Is there a gap in a qutrit chain with the moves 02 ↔ 11 and 12 ↔ 21?

Each site of an infinite chain has the states |0⟩, |1⟩, |2⟩, and H = Σhᵢ, where hᵢ acts on 2 consecutive sites as P₁ + P₂ + (1/2)P₃, with orthogonal projectors on
P₁: |02⟩ − |11⟩
P₂: |12⟩ − 2|21⟩
P₃: the span of |01⟩, |10⟩, |22⟩
Bound Δ, the infimum of the positive spectrum over all finite defects and domain walls between zero-energy states.

All bounds are rounded outwards (lower ones down, upper ones up). The percentage width comes from the printed bounds, as does the percentage after “at least”, which is rounded down.

The moves conserve the count N(1) + 2N(2). Up to period 3, the repeating pattern on which no term acts is 0.

Upper bounds. H maps a finite defect in such patterns only to other shapes and positions of it, and any positive level among these is at least Δ. A search of hundreds of defects for low levels gave these examples:
- …000 201 000… and …000 1101 000… form a closed class, which stays in place. On it 2H = [[3,−1], [−1,5]]. Here the lowest level is (4 − √2)/2 ≤ 1.293.
- …000 1 000… cannot move. On it H = 1.
- …000 2 000… and …000 11 000… form a closed class, which stays in place. On it 2H = [[1,−1], [−1,3]]. Here the lowest level is (2 − √2)/2 ≤ 0.292894.

On 3 sites, h₁+h₂ splits the strings on which it acts into connected classes:
001 (and 3 more with this spectrum): 1/2
002 011 (and 1 more with this spectrum): [[1,−1], [−1,2]]/2, characteristic polynomial 4x² − 6x + 1, eigenvalues (3 − √5)/4, (3 + √5)/4
010 (and 2 more with this spectrum): 1
012 021 102 111: [[7,−4,0,0], [−4,13,0,−5], [0,0,10,−5], [0,−5,−5,10]]/10, characteristic polynomial 80x⁴ − 320x³ + 420x² − 206x + 31, eigenvalues 0.273, 0.607, 1.25, 1.87
022 112 121 202 211: [[10,−5,0,0,0], [−5,7,−4,0,0], [0,−4,10,0,−4], [0,0,0,5,−5], [0,0,−4,−5,13]]/10, characteristic polynomial 100x⁵ − 450x⁴ + 709x³ − 460x² + 111x − 8, eigenvalues 0.126, 0.279, 0.902, 1.41, …
120 210: [[2,−4], [−4,13]]/10, characteristic polynomial 10x² − 15x + 1, eigenvalues (15 − √185)/20, (15 + √185)/20
122 212 221: [[7,−4,0], [−4,10,−4], [0,−4,13]]/10, characteristic polynomial (x − 1)(100x² − 200x + 59), eigenvalues (10 − √41)/10, 1, (10 + √41)/10

A short certificate, checked exactly, is M = 0.53{h₁,h₂} + 0.47{h₂,h₃} + {h₁,h₃} + ΣᵢΣ_P aᵢ(P) g(P) Pᵢ ≥ 0, where h = Σg(P) P:
projector | g | a₁, a₂, a₃ | g − Σa
P₁ | 1 | 0.3, 0.33, 0.21 | 0.16
P₂ | 1 | 0.4, 0.4, 0.04 | 0.16
P₃ | 1/2 | 0.01, 0.32, 0.01 | 0.16
The anticommutators have total weight 1 at each distance up to 2, as in H², and farther terms commute and have products ≥ 0. So the translates of M add up to at most H² − 0.16H, and Δ ≥ 0.16.

Lower bounds. Let εₘ be the least nonzero level of m consecutive terms with open ends. Terms more than 1 apart commute, so their products are ≥ 0, and ‖h‖ ≤ 1. Squaring the block and adding its translates, as Knabe did, then gives Δ ≥ (mεₘ − 1)/(m − 1), which no length below makes positive. More flexibly, a semidefinite program makes Σᵢⱼhᵢhⱼ/(m − |i − j|) − γΣhᵢ/m + Y⊗1 − 1⊗Y ≥ 0 on the block, where Y acts on the excited states of m − 1 terms, within each class of strings that they connect. Over all translates Y cancels and only distant products are missing, so H² ≥ γH and Δ ≥ γ.
m | largest matrix | εₘ ≥ | in the class of | unknowns in Y | γ | seconds
2 | 5 | 0.0699 | 120 | 5 | fails (≈ −0.51) | 0.03
3 | 12 | 0.0699 | 1200 | 47 | 0.292893 | 0.1
4 | 30 | 0.0699 | 12000 | – | not run | 0.05
5 | 76 | 0.0699 | 120000 | – | not run | 0.1
6 | 196 | 0.0699 | 1200000 | – | not run | 0.3

What mattered at m = 3. Each version of that inequality is limited by a worst block state (uncertified), whose products at distance 0, 1, … add up to about the best γ, in units of its energy. With Y = 0 it has 37, 63, ≈0% of its energy on successive terms, whereas Y forces equal shares.
version | % of its energy in the leading parts of h | products by distance | γ
Y = 0 | P₃: 63, P₂: 37 | 0.686, −0.917, ≈0 | none
no products beyond distance 1 | P₁: 38, P₂: 35, P₃: 27 | 0.865, −1.014 | none
full | P₁: 50, P₃: 50 | 0.750, −0.707, 0.250 | 0.292893

So 0.292893 ≤ Δ ≤ 0.292894, a width of under 0.001% of the upper bound. The level ε₆ ≤ 0.0700, with 32, 68, ≈0, ≈0, ≈0, ≈0% of its energy on successive terms, lies at least 76% below Δ: the ends put it inside the bulk gap.